Is Seidl's plan optimal for three particles with a Lorentzian repulsion?

On a continuous line, the unit cells from x = 0 to 9 have constant densities ρ = A 0.15, B 0.35, C 0.5, D 0.4, E 0.2, F 0.1, G 0.3, H 0.5, J 0.5. Pairs at distance d repel with w = 9/(d² + 9). V is the least mean repulsion of any plan, a joint distribution of the 3 positions with density ρ.

Bounds on V are rounded outwards (lower ones down, upper ones up), and percentages come from the printed numbers. Numbers after “at least” are rounded down, and those after “within” up, as is the constant κ.

With ∫xρ = 14.65 and ∫x²ρ = 93.100, the mean d² of a pair is at most (93.100 − 214.623/3) ≈ 21.56, which would need a fixed centre of mass. As w is falling and convex in d², V ≥ 0.883.

The running totals of ρ are 0.15, 0.5, 1, 1.4, 1.6, 1.7, 2, 2.5, 3. Seidl's plan puts particles where they reach t, t + 1 and t + 2, for t uniform in (0, 1), moving linearly through
t | positions | repulsion, at the unrounded positions
0 | 0, 3, 7 | 1.015
0.15 | 1, 3.38, 7.3 | 1.168
0.4 | 1.71, 4, 7.8 | 1.212
0.5 | 2, 4.5, 8 | 1.214
0.6 | 2.2, 5, 8.2 | 1.202
0.7 | 2.4, 6, 8.4 | 1.220
1 | 3, 7, 9 | 1.252
Integrating over t gives V ≤ 1.193846. The plan would be optimal if w were convex in d, but w is concave below d ≈ 1.73. The tangent at d = 3 stays under w down to 0, and using it on that stretch makes w convex and gives V ≥ 1.183508. The two differ because neighbours come within 2.00.

A plan on cell centres becomes a continuous one, with the same distances, when all particles slide together across their cells. This one gives V ≤ 1.207:
probability | cells | d | repulsion, rounded
0.15 | ADH | 3, 7, 4 | 0.500 + 0.155 + 0.360 = 1.015
0.25 | BDH | 2, 6, 4 | 0.692 + 0.200 + 0.360 = 1.252
0.1 | BEH | 3, 6, 3 | 0.500 + 0.200 + 0.500 = 1.200
0.1 | CEJ | 2, 6, 4 | 0.692 + 0.200 + 0.360 = 1.252
0.1 | CFJ | 3, 6, 3 | 0.500 + 0.200 + 0.500 = 1.200
0.3 | CGJ | 4, 6, 2 | 0.360 + 0.200 + 0.692 = 1.252

For a lower bound, take any plan and round each coordinate up or down at random, independently and without bias, to a mesh of spacing h. That adds a variance of h²/6 on average, so if w″ ≤ κ the repulsion rises by at most κh²/6 for each pair, or κh²/2 in all. Here w″ peaks at d² = 9, and κ = 0.0556 suffices. Whatever the plan, each cell's weight goes equally to its ends, giving node occupations m. So for any potential u on the nodes, the rounded plan costs at least the mesh bound, Σmu + min(repulsion − Σu), minimized over all their configurations. For h = 1, with an optimal u rounded:
x = 0, 1, 2, 3, 4, 5, 6, 7, 8, 9: m = 0.075, 0.25, 0.425, 0.45, 0.3, 0.15, 0.2, 0.4, 0.5, 0.25; u = 0, 0.237, 0.474, 0.659, 0.607, 0.554, 0.607, 0.659, 0.474, 0.237
Rounded down, Σmu is 1.5037 and the minimum is −0.303, with particles at 1, 4 and 7.

Finer meshes, with upper bounds from sliding plans across cells of side h (the best of which stands for V in gap/V), give
h | nodes | mesh bound | κh²/2, rounded up | V ≥ | V ≤ | gap/V | time
1 | 10 | 1.200 | 0.028 | 1.172 | 1.207 | 2.9% | 0.01 s
1/2 | 19 | 1.1950 | 0.0070 | 1.1880 | 1.1975 | 0.80% | <0.01 s
1/4 | 37 | 1.19420 | 0.00174 | 1.19246 | 1.19473 | 0.19% | 0.01 s
1/8 | 73 | 1.19393 | 0.00044 | 1.19349 | 1.19407 | 0.049% | 0.04 s
1/16 | 145 | 1.193866 | 0.000109 | 1.193757 | 1.193900 | 0.012% | 0.2 s
1/32 | 289 | 1.193850 | 0.000028 | 1.193822 | 1.193859 | 0.0031% | 1 s

The best of these bounds are 1.193822 ≤ V ≤ 1.193846, so Seidl's plan is within 0.0021%, but not proved optimal. Changing the range in w = s/(d² + s), and taking the better of the mesh h = 1/16 and the bounds from Seidl's plan:
s | V ≥ | V ≤ | Seidl's plan | which is
1 | 0.2420 | 0.2421 | 0.2421 | optimal, as the tangent at d = 1 leaves w unchanged at all its distances
4 | 0.7294 | 0.7295 | 0.7295 | optimal, as the tangent at d = 2 leaves w unchanged at all its distances
25 | 1.8325 | 1.8327 | 1.8512 | too high by at least 1.0%
81 | 2.4286 | 2.4287 | 2.4672 | too high by at least 1.5%